Cutting a 12-site piece of the triangular lattice into fragments: lower bounds in the extended Hubbard model

The sites, with one orbital each, lie on a triangular grid:

   1
 2   3   4       5
   6       7   8   9
    10  11
      12

The 16 nearest-neighbour bonds are 1–2–3–4, 7–8–9, 10–11–12, 1–3, 2–6, 3–6, 4–7, 5–8, 5–9, 6–10, 7–11 and 10–12. The Hamiltonian is H = −t Σ hᵢⱼ + U Σ nᵢ↑nᵢ↓ + V Σ (nᵢ − 1)(nⱼ − 1), where hᵢⱼ = Σσ (c†ᵢσ cⱼσ + h.c.) hops along a bond. Here t = 1, U = 4 and V = 1 on the bonds, so energies are in units of t.

We bound E₀, the lowest energy of this finite lattice model with 10 electrons, using interacting pieces of at most six sites.

Bounds are rounded outwards (lower ones down, upper ones up, after a tiny safety margin that can shift even round values). Gaps and percentages come from the printed numbers.

From above, the best determinant found, which breaks spin symmetry with |n↑ − n↓| up to 0.58, gives −10.869 and a Lanczos vector of spin 0 over 627,264 determinants gives E₀ ≤ −12.164, with a hopping energy of −15.6. For a lower bound, put xᵢ = nᵢ − 1 and qᵢ = xᵢ²/2. Since Σxᵢ = −2, the on-site terms equal 4Σqᵢ − 4, and any multiple μ(Σxᵢ + 2) can be subtracted. If H is cut into pieces, E₀ is at least the sum of their lowest eigenvalues, each taken over all electron numbers N and spins S (Anderson's bound).

Start with the bonds. Each term is shared equally among those of the 16 pieces that contain it. Here μ = −3.6, which leaves a constant of 3.2. Like pieces share a row.

piece | how many | N, S | energy ≥
−h₁₂ + 2q₁ + (4/3)q₂ + 1.8x₁ + 1.2x₂ + x₁x₂ | 6 | 2, 0 | −1.758
−h₁₃ + 2q₁ + q₃ + 1.8x₁ + 0.9x₃ + x₁x₃ | 2 | 2, 0 | −1.920
−h₂₃ + (4/3)q₂ + q₃ + 1.2x₂ + 0.9x₃ + x₂x₃ | 2 | 2, 0 | −1.939
−h₂₆ + (4/3)(q₂ + q₆) + 1.2(x₂ + x₆) + x₂x₆ | 5 | 2, 0 | −1.841
−h₅₉ + 2(q₅ + q₉) + 1.8(x₅ + x₉) + x₅x₉ | 1 | 1, 1/2 | −1.801

So E₀ ≥ 3.2 − 6×1.758 − 2×1.920 − 2×1.939 − 5×1.841 − 1.801 = −26.072. The pieces' ground states disagree: ⟨q₁⟩ is 0.225 in {1, 2} but 0.256 in {1, 3} (the symmetry-averaged trial state has 0.136). Moving a little of a term to the piece where it contributes the higher energy raises the sum.

The next table tunes the shares, then adds a free-electron piece that spans the whole graph (its minimum is −Σ|one-electron levels|), and then lets overlapping pieces trade terms Sᵢ·Sⱼ, xᵢxⱼ and longer hops that cancel in the sum. Each entry has its own tuned μ. A piece that lies inside a larger one is dropped.

pieces | how many | sites in each | equal | tuned | free piece | trades | gap/hopping energy | seconds
bonds | 16 | 2 | −25.836 | −25.536 | −16.170 | −16.170 | 26% | 1.3
stars (a site and its neighbours) | 7 | 3–5 | −14.693 | −13.292 | −13.291 | −13.181 | 6.5% | 1.9
connected triples | 21 | 3 | −19.263 | −16.532 | −14.842 | −14.509 | 15% | 3.6
connected sets of four | 30 | 4 | −18.765 | −13.694 | −13.592 | −13.310 | 7.3% | 13
bonds with all their neighbours | 7 | 5–6 | −14.480 | −12.878 | −12.878 | −12.595 | 2.8% | 23

For the bonds with all their neighbours, the three steps remove 69%, 0% and 12% of the equal shares' gap.

Here is a whole certificate on the bonds with all their neighbours, with the shares from the column “tuned” rounded. Here μ = −0.78, which leaves a constant of −2.44. A piece's slack is its mean in the trial state less its bound.

piece | copies | N, S | energy ≥ | slack
−0.62h₁₂ − 0.66h₁₃ − 0.6h₂₃ − 0.45h₂₆ − 0.76h₃₄ − 0.48h₃₆ − 0.2h₄₇ + 2.57q₁ + 2.36q₂ + 2.77q₃ + 2.63q₄ + 0.48q₆ + 0.2q₇ + 0.51(x₁ + x₄) + 0.49x₂ + 0.61x₃ + 0.05x₆ − 0.08x₇ + 0.71x₁x₂ + 0.76(x₁x₃ + x₂x₃) + 0.34x₂x₆ + 0.8x₃x₄ + 0.54x₃x₆ + 0.43x₄x₇ | 1 | 5, 1/2 | −2.290 | 0.180
−0.38h₁₂ − 0.34h₁₃ − 0.31(h₂₃ + h₃₆) − 0.33h₂₆ − 0.24h₃₄ − 0.07h₆,₁₀ + 1.43q₁ + 1.36q₂ + 1.17q₃ + 0.38q₄ + 0.96q₆ − 0.04q₁₀ + 0.27x₁ + 0.31x₂ + 0.22x₃ + 0.13x₄ + 0.18x₆ + 0.03x₁₀ + 0.29x₁x₂ + 0.24x₁x₃ + 0.28(x₂x₃ + x₂x₆) + 0.2x₃x₄ + 0.26x₃x₆ + 0.14x₆x₁₀ | 1 | 6, 0 | −1.188 | 0.085
−0.09h₂₃ − 0.22h₂₆ − 0.21h₃₆ − 0.93h₆,₁₀ − 0.68h₁₀,₁₁ − 0.79h₁₀,₁₂ − 0.35h₁₁,₁₂ + 0.28q₂ + 0.06q₃ + 2.56q₆ + 3.41q₁₀ + 0.88q₁₁ + 2.14q₁₂ − 0.02x₂ − 0.05x₃ + 0.55x₆ + 0.72x₁₀ − 0.03x₁₁ + 0.27x₁₂ − 0.04x₂x₃ + 0.38x₂x₆ + 0.2x₃x₆ + 0.86x₆x₁₀ + 0.46x₁₀x₁₁ + 0.63x₁₀x₁₂ + 0.32x₁₁x₁₂ | 1 | 6, 0 | −2.092 | 0.186
0.01q₄ | 1 | 1, 1/2 | −0.001 | 0.003
−0.35h₄₇ − (h₅₈ + h₅₉ + h₈₉) − 0.72h₇₈ − 0.25h₇,₁₁ + 0.5q₄ + 4(q₅ + q₉) + 1.96q₇ + 3.94q₈ − 0.02q₁₁ + 0.04x₄ + 0.78(x₅ + x₉) + 0.49x₇ + 0.76x₈ + 0.03x₁₁ + 0.39x₄x₇ + x₅x₈ + x₅x₉ + x₈x₉ + 0.76x₇x₈ + 0.33x₇x₁₁ | 1 | 4, 0 | −2.966 | 0.116
−0.45h₄₇ − 0.28h₇₈ − 0.75h₇,₁₁ − 0.32h₁₀,₁₁ − 0.21h₁₀,₁₂ − 0.65h₁₁,₁₂ + 0.48q₄ + 1.84(q₇ + q₁₂) + 0.06q₈ + 0.61q₁₀ + 3.12q₁₁ + 0.1x₄ + 0.37x₇ + 0.02x₈ + 0.03x₁₀ + 0.78x₁₁ + 0.51x₁₂ + 0.18x₄x₇ + 0.24x₇x₈ + 0.67(x₇x₁₁ + x₁₁x₁₂) + 0.53x₁₀x₁₁ + 0.37x₁₀x₁₂ | 1 | 5, 1/2 | −1.922 | 0.156
0.02(q₁₀ + q₁₁ + q₁₂) + 0.01(x₁₀x₁₁ + x₁₁x₁₂) | 1 | 3, 1/2 or 3, 3/2 | −0.001 | 0.010

So E₀ ≥ −2.44 − 2.290 − 1.188 − 2.092 − 0.001 − 2.966 − 1.922 − 0.001 = −12.900. The slacks add up to 0.736, which is this certificate's gap, and 25% of that lies in the piece on {2, 3, 6, 10, 11, 12}. The best entry in the table of all the cuts gives −12.595 ≤ E₀ ≤ −12.164.